Where are the electrons of Sm¹⁴⁺?

Sm¹⁴⁺ (cadmium-like samarium) has 48 electrons and a fixed nucleus, with H = Σᵢ(−½∇ᵢ² − 62/rᵢ) + W (continuum, nonrelativistic, atomic units), where W sums 1/rᵢⱼ over 1128 pairs. Let n count the electrons within R of the nucleus. Bound ⟨n⟩ in an exact ground state, of energy E, for R = 0.033, 0.12, 0.37 and 1 bohr.

Bounds are rounded outwards (lower ones down, upper ones up). The gap and percentages come from the printed numbers.

The Hartree–Fock determinant [Kr] 4d¹⁰ 4f² ³H gives E ≤ −9977. So for any number t, a lower bound L on H + tn gives, in the ground state, t⟨n⟩ ≥ L − E ≥ L + 9977. Smearing the 48 electrons to Gaussians of width s lowers their repulsion, and their difference from a screening charge (charges q shaped like exp(−r²/a²)) has a positive Coulomb energy. Dropping that square gives Onsager's inequality W ≥ Σᵢu(rᵢ) − D, with u(r) = maxₛ[Σq erf(r/√(a² + s²))/r − 1/(√(2π)s)] and D = ΣΣqq′/√(π(a² + a′²)). That leaves independent electrons, whose lowest levels we add up. At t = 0, (q, a) = (1.7, 0.024), (5.8, 0.069), (16.3, 0.18), (23.9, 0.52) gives D ≤ 3332.60 (the unrounded sum of self-energies near 48.0, 194, 589, 438 and cross terms near 152, 172, 88.1, 553, 298, 799). At a few radii, with one term for each Gaussian and the smeared electron's self-energy last, adding the terms as rounded:

r | best s | u(r) | screened charge 62 − ru
0.01 | 0.016 | 64 + 92 + 102 + 52 − 25 = 285 | 59.2
0.03 | 0.021 | 46 + 86 + 101 + 52 − 19 = 266 | 54.0
0.1 | 0.042 | 16.9 + 53.4 + 90.6 + 51.1 − 9.5 = 202.5 | 41.8
0.3 | 0.10 | 5.7 + 19.3 + 52.2 + 46.0 − 4.0 = 119.2 | 26.2
1 | 0.35 | 1.70 + 5.80 + 16.29 + 23.32 − 1.14 = 45.97 | 16.0

Lower bounds on the filled levels of −½∇² − 62/r + u are 1s² −1651.28, 2s² −274.32, 2p⁶ −262.53, 3s² −69.97, 3p⁶ −64.52, 3d¹⁰ −54.07, 4s² −22.61, 4p⁶ −20.41, 4d¹⁰ −16.38, 4f² −11.31, so E ≥ −6848.24 − 3332.60 ≥ −10181. That gap, 204 or 2.0% of the upper bound's size, gets divided by t, so t can't be small, while a large t distorts the atom.

The term tn is a barrier of radius R for t > 0, which bounds the count from below, and a well for t < 0, which bounds it from above. The screening is refitted each time. The table has the best t tried from a round series, and, if that gives information, a smaller and a larger one.

R | t | L | count
0.033 | 500 | −9240 | ≥ 1.4
0.033 | 1000 | −8426 | ≥ 1.5
0.033 | 2000 | −7310 | ≥ 1.3
0.033 | −300 | −10810 | ≤ 2.8
0.033 | −700 | −11736 | ≤ 2.6
0.033 | −1500 | −14027 | ≤ 2.7
0.12 | 70 | −9493 | ≥ 6.9
0.12 | 150 | −8782 | ≥ 7.9
0.12 | 300 | −7728 | ≥ 7.4
0.12 | −70 | −10938 | ≤ 13.8
0.12 | −150 | −11909 | ≤ 12.9
0.12 | −300 | −14092 | ≤ 13.8
0.37 | 20 | −9625 | ≥ 17.6
0.37 | 50 | −8849 | ≥ 22.5
0.37 | 100 | −7940 | ≥ 20.3
0.37 | −20 | −10766 | ≤ 39.5
0.37 | −50 | −11770 | ≤ 35.9
0.37 | −100 | −13819 | ≤ 38.5
1 | 15 | −9525 | ≥ 30.1
1 | 30 | −9019 | ≥ 31.9
1 | 70 | −7885 | ≥ 29.8
1 | −700 | −43759 | ≤ 48.3 (no information)

For the barrier of height 50 and radius 0.37, (q, a) = (1.9, 0.025), (6.7, 0.074), (12.6, 0.2), (26.5, 0.59) gives D ≤ 2893.68 and, per electron, the lower bounds 1s² −1620.24, 2s² −241.88, 2p⁶ −230.59, 3s² −42.08, 3p⁶ −36.42, 3d¹⁰ −25.41, 4s² −19.09, 4p⁶ −16.89, 4d¹⁰ −12.86, 4f² −10.89, so H + tn ≥ −5954.46 − 2893.68 ≥ −8849. Hence ⟨n⟩ ≥ (−8849 + 9977)/50 ≥ 22.5. Keeping the screening of t = 0 would give only 21.2.

For the well of depth 50 and radius 0.37, (q, a) = (1.6, 0.023), (6.1, 0.067), (30.8, 0.23), (9.4, 0.45) gives D ≤ 4097.05 and, per electron, the lower bounds 1s² −1675.80, 2s² −300.75, 2p⁶ −288.63, 3s² −97.19, 3p⁶ −91.89, 3d¹⁰ −81.69, 4s² −22.24, 4f¹⁴ −21.33, 4p⁴ −20.39, so H + tn ≥ −7672.16 − 4097.05 ≥ −11770. Hence ⟨n⟩ ≤ (−11770 + 9977)/(−50) ≤ 35.9. Keeping the screening of t = 0 would give only 37.7.

Taking the best rows, and that the count lies between 0 and 48:

R | subshells with ⟨r⟩ < R | determinant's count | certified count | enclosed charge 62 − ⟨n⟩
0.033 | 1s | 2.0 | 1.5 to 2.6 | 59.4 to 60.5
0.12 | 1s 2s 2p | 10.1 | 7.9 to 12.9 | 49.1 to 54.1
0.37 | 1s 2s 2p 3s 3p 3d | 28.1 | 22.5 to 35.9 | 26.1 to 39.5
1 | 1s 2s 2p 3s 3p 3d 4s 4p 4d 4f | 46.7 | 31.9 to 48.0 | 14.0 to 30.1

The intervals span 55%, 50%, 48% and 34% of the determinant's counts. On average at most 16.1 electrons lie beyond 1 bohr.